Bounds without integrals for a particle on the 4-sphere

(a) A particle on the unit 4-sphere has H = −∇² + V with V = −cos θ + 2 cos²θ (ħ²/2m = 1), where θ is the angle from a pole. E₀ is its lowest energy. Enclose E₀ between the extremes of local energies.
(b) As in (a), with V = −2 cos θ + 2 cos²θ.
(c) As in (a), with V = −10 cos θ + 2 cos²θ.

(a) The ground state has no node, so work among functions of θ alone. Here ∇²ψ = ψ″ + 3ψ′ cot θ, with weight sin³θ. With c = cos θ ∈ [−1, 1], V = 2c² − c.

The positive function φ = exp(−∫W dθ) has the local energy U = Hφ/φ = V + div W − W², where div W = W′ + 3W cot θ. Barta's inequality gives E₀ ≥ inf U. If φ has finite energy, its energy is an average of U, so E₀ ≤ sup U too.

With W = (bc + a) sin θ, U = b²c⁴ + 2abc³ + (a² − b² + 5b + 2)c² + (−2ab + 4a − 1)c − a² − b, and inf U is largest near a = 0.215 and b = −0.379. For W = (17/80 − 3c/8) sin θ,
  div W = −15c²/8 + 17c/20 + 3/8 and W² = −9c⁴/64 + 51c³/320 + 611c²/6400 − 51c/320 + 289/6400
  U = 9c⁴/64 − 51c³/320 + 189c²/6400 + 3c/320 + 2111/6400
  U − 329/1000 = (c + 1/10)²[(9/64)(c − 2/3)² + 1/1280] + (3/1280)(c − 3/10)² ≥ 0
so E₀ ≥ 329/1000 = 0.329.

The same form can make sup U small instead. For W = (19/80 − 17c/40) sin θ,
  div W = −17c²/8 + 19c/20 + 17/40 and W² = −289c⁴/1600 + 323c³/1600 + 159c²/1280 − 323c/1600 + 361/6400
  U = 289c⁴/1600 − 323c³/1600 − 319c²/1280 + 243c/1600 + 2359/6400
  39/100 − U = (c − 1/4)²[(c + 1)(187/640 − 289c/1600) + 617/25600] + (671/409600 − 9c/12800) ≥ 0
so E₀ ≤ 39/100 = 0.39. Here φ is smooth and bounded.

So 0.329 ≤ E₀ ≤ 0.390, a gap of 13% of the zero-point energy (0.467). Numerically (uncertified) E₀ ≈ 0.3418. On the same scale the lower bound misses it by 2.7%, and the upper by 10%.

(b) With c = cos θ ∈ [−1, 1], V = 2c² − 2c.

With W = (bc + a) sin θ, U = b²c⁴ + 2abc³ + (a² − b² + 5b + 2)c² + (−2ab + 4a − 2)c − a² − b, and inf U is largest near a = 0.423 and b = −0.374. For W = (17/40 − 3c/8) sin θ,
  div W = −15c²/8 + 17c/10 + 3/8 and W² = −9c⁴/64 + 51c³/160 − c²/25 − 51c/160 + 289/1600
  U = 9c⁴/64 − 51c³/160 + 33c²/200 + 3c/160 + 311/1600
  U − 19/100 = (9/64)(c² − 17c/15 − 1/12)² + (1/128)(c − 1/2)² + 37/25600 ≥ 0
so E₀ ≥ 19/100 = 0.19.

The same form can make sup U small instead. For W = (19/40 − 9c/20) sin θ,
  div W = −9c²/4 + 19c/10 + 9/20 and W² = −81c⁴/400 + 171c³/400 − 37c²/1600 − 171c/400 + 361/1600
  U = 81c⁴/400 − 171c³/400 − 363c²/1600 + 131c/400 + 359/1600
  3/10 − U = (c + 1)[(81/400)(c − 1/2)²(1 − c) + (9/40)(c − 1/3)²] ≥ 0
so E₀ ≤ 3/10 = 0.3. Here φ is smooth and bounded.

So 0.190 ≤ E₀ ≤ 0.300, a gap of 15% of the zero-point energy (0.721). Numerically (uncertified) E₀ ≈ 0.2212. On the same scale the lower bound misses it by 4.3%, and the upper by 11%.

(c) With c = cos θ ∈ [−1, 1], V = 2c² − 10c.

With W = (bc + a) sin θ, U = b²c⁴ + 2abc³ + (a² − b² + 5b + 2)c² + (−2ab + 4a − 10)c − a² − b, and inf U is largest near a = 1.78 and b = −0.488. For W = (177/100 − 12c/25) sin θ,
  div W = −12c²/5 + 177c/25 + 12/25 and W² = −144c⁴/625 + 1062c³/625 − 1161c²/400 − 1062c/625 + 31329/10000
  U = 144c⁴/625 − 1062c³/625 + 1001c²/400 − 763c/625 − 26529/10000
  U + 57/20 = (c − 3/8)²[(1 − c)(162/125 − 144c/625) + 1719/80000] + (1 − c)(3271/320000 − c/128) + 329/204800 ≥ 0
so E₀ ≥ −57/20 = −2.85.

The same form can make sup U small instead. For W = (7/3 − 4c/3) sin θ,
  div W = −20c²/3 + 28c/3 + 4/3 and W² = −16c⁴/9 + 56c³/9 − 11c²/3 − 56c/9 + 49/9
  U = 16c⁴/9 − 56c³/9 − c² + 50c/9 − 37/9
  −11/5 − U = −16c⁴/9 + 56c³/9 + c² − 50c/9 + 86/45 = (c − 11/20)²[(c + 1)(272/45 − 16c/9) + 14/75] + (c/125 + 131/5000) ≥ 0
so E₀ ≤ −11/5 = −2.2. Here φ is smooth and bounded.

So −2.85 ≤ E₀ ≤ −2.20, a gap of 12% of the zero-point energy (5.23). Numerically (uncertified) E₀ ≈ −2.775. On the same scale the lower bound misses it by 1.4%, and the upper by 11%.